Local energies of the spin-3/2 Ising chain with a field along x

Each site n ∈ ℤ has a spin Sₙ of length 3/2 (ħ = 1), and

H = Σₙ [SᶻₙSᶻₙ₊₁ − 3 Sˣₙ].

Bound the ground-state energy per site, e, by Barta's inequality with Jastrow functions.

Bounds are rounded outwards (lower ones down, upper ones and ⟨H⟩ up). Gaps come from the printed bounds.

No off-diagonal element in the z basis is positive. The ground state is then nonnegative, so for any ψ > 0, e is an average of the local energy Hψ/ψ per site over configurations, and at least its minimum. For spins of length s and z component m, put ψ = φ Π √binomial(2s, s + m). A step from m to m ± 1 then contributes s ∓ m in place of a square root. Single and double arrows are m = ±½ and ±3/2.

For φ = 1 the local energy is −2.25 on the repeated pattern ⇑, −4.25 on ↑, −3.75 on ⇑↑, −5.25 on ⇑↓, −6.75 on ⇑⇓ and −59/12 on ⇑↓↓, and a search of all patterns finds nothing lower than −6.75.

For φ = Πₙ u^((Sᶻₙ)²), lowering Sᶻₙ multiplies φ by u^(−2Sᶻₙ + 1) (with the values before the move).

pattern | local energy | at u = 6/5
⇑ | 2.25 − 4.5u⁻² | −0.8750
↑ | −2.75 − 1.5u² | −4.9100
⇑↑ | −0.75 − 2.25u⁻² − 0.75u² | −3.3925
⇑↓ | −2.25 − 2.25u⁻² − 0.75u² | −4.8925
⇑⇓ | −2.25 − 4.5u⁻² | −5.3750
↑↓ | −3.25 − 1.5u² | −5.4100
↑↑↓ | −37/12 − 1.5u² | −5.2433

Each piece of the local energy depends on at most two consecutive spins, so a configuration is a path through overlapping words, and the lowest is a cycle. The table shows a few, including the lowest from a search of them all, the pattern ↑↓, so e ≥ −5.41. In units of 1/200, the pieces that depend on a word's last spin and on none later add up to −175 on ⇑⇑, −882 on ⇑↑, −1182 on ⇑↓, −1075 on ⇑⇓, −475 on ↑⇑, −982 on ↑↑, −1082 on ↑↓, −775 on ↑⇓, −775 on ↓⇑, −1082 on ↓↑, −982 on ↓↓, −475 on ↓⇓, −1075 on ⇓⇑, −1182 on ⇓↑, −882 on ⇓↓, −175 on ⇓⇓. With V equal to −100 on ⇑, 0 on ↑, 0 on ↓, −100 on ⇓, adding V(word without its first spin) − V(word without its last) brings each to −1082 or more.

For φ = Πₙ u^((Sᶻₙ)²) v^(2 SᶻₙSᶻₙ₊₁), lowering Sᶻₙ multiplies φ by u^(−2Sᶻₙ + 1) v^(−2Sᶻₙ₋₁ − 2Sᶻₙ₊₁).

pattern | local energy | at u = 20/19, v = 11/12
⇑ | 2.25 − 4.5u⁻²v⁻⁶ | −4.5953
↑ | 0.25 − 3v⁻² − 1.5u²v² | −4.7168
⇑↑ | 0.75 − 2.25u⁻²v⁻² − 1.5v⁻⁶ − 0.75u²v⁶ | −4.6879
⇑↓ | −0.75 − 2.25u⁻²v² − 1.5v⁶ − 0.75u²v⁻⁶ | −4.7469
↑↓ | −0.25 − 3v² − 1.5u²v⁻² | −4.74881

With words of three spins, the search finds no cycle below the pattern ↑↓, so e ≥ −4.7489.

A matrix-product state of bond dimension 16 gives e ≤ −4.613. Each row below optimizes one factor for every product of z components of its type and of even degree. The factors printed above were simplified, so a row of the same type can do better. A gap is the distance to −4.613 as a fraction of |e| ≈ 4.613.

products | factors | e ≥ | gap | some lowest patterns | ⟨H⟩ in ψ | time
one site | 1 | −5.396 | 17% | ⇑⇓, ↑↓ | −4.334 | 0.01 s
pairs, distance ≤ 1 | 2 | −4.747 | 2.9% | ⇑↑, ⇑↓, ↑↓ | −4.6063 | 0.01 s
pairs, distance ≤ 2 | 3 | −4.667 | 1.2% | ↑↓, ⇑↑⇑⇓↓⇓, ⇑↓↑⇓↑↓ | −4.61215 | 0.05 s
pairs, distance ≤ 3 | 4 | −4.640 | 0.59% | ⇑↓↑↓, ⇑⇓↑↑, ⇑⇓⇓⇓ | not computed | 0.1 s
degree ≤ 4, distance ≤ 2 | 12 | −4.646 | 0.72% | ⇑⇓, ↑↓, ↑↑↓↓ | −4.61259 | 0.9 s
degree ≤ 4, distance ≤ 3 | 23 | −4.627 | 0.30% | ⇑↑, ⇑⇓, ↑↓ | not computed | 5 s

So local energies and that state give −4.627 ≤ e ≤ −4.613. The lower bound comes from the optimized factors of the row “degree ≤ 4, distance ≤ 3”, by a separate certificate that is not printed. For comparison, locally translation-invariant density matrices on three spins give e ≥ −4.645 (0.05 s), a gap of 0.032, which is 2.3 times wider than the 0.014 of local energies.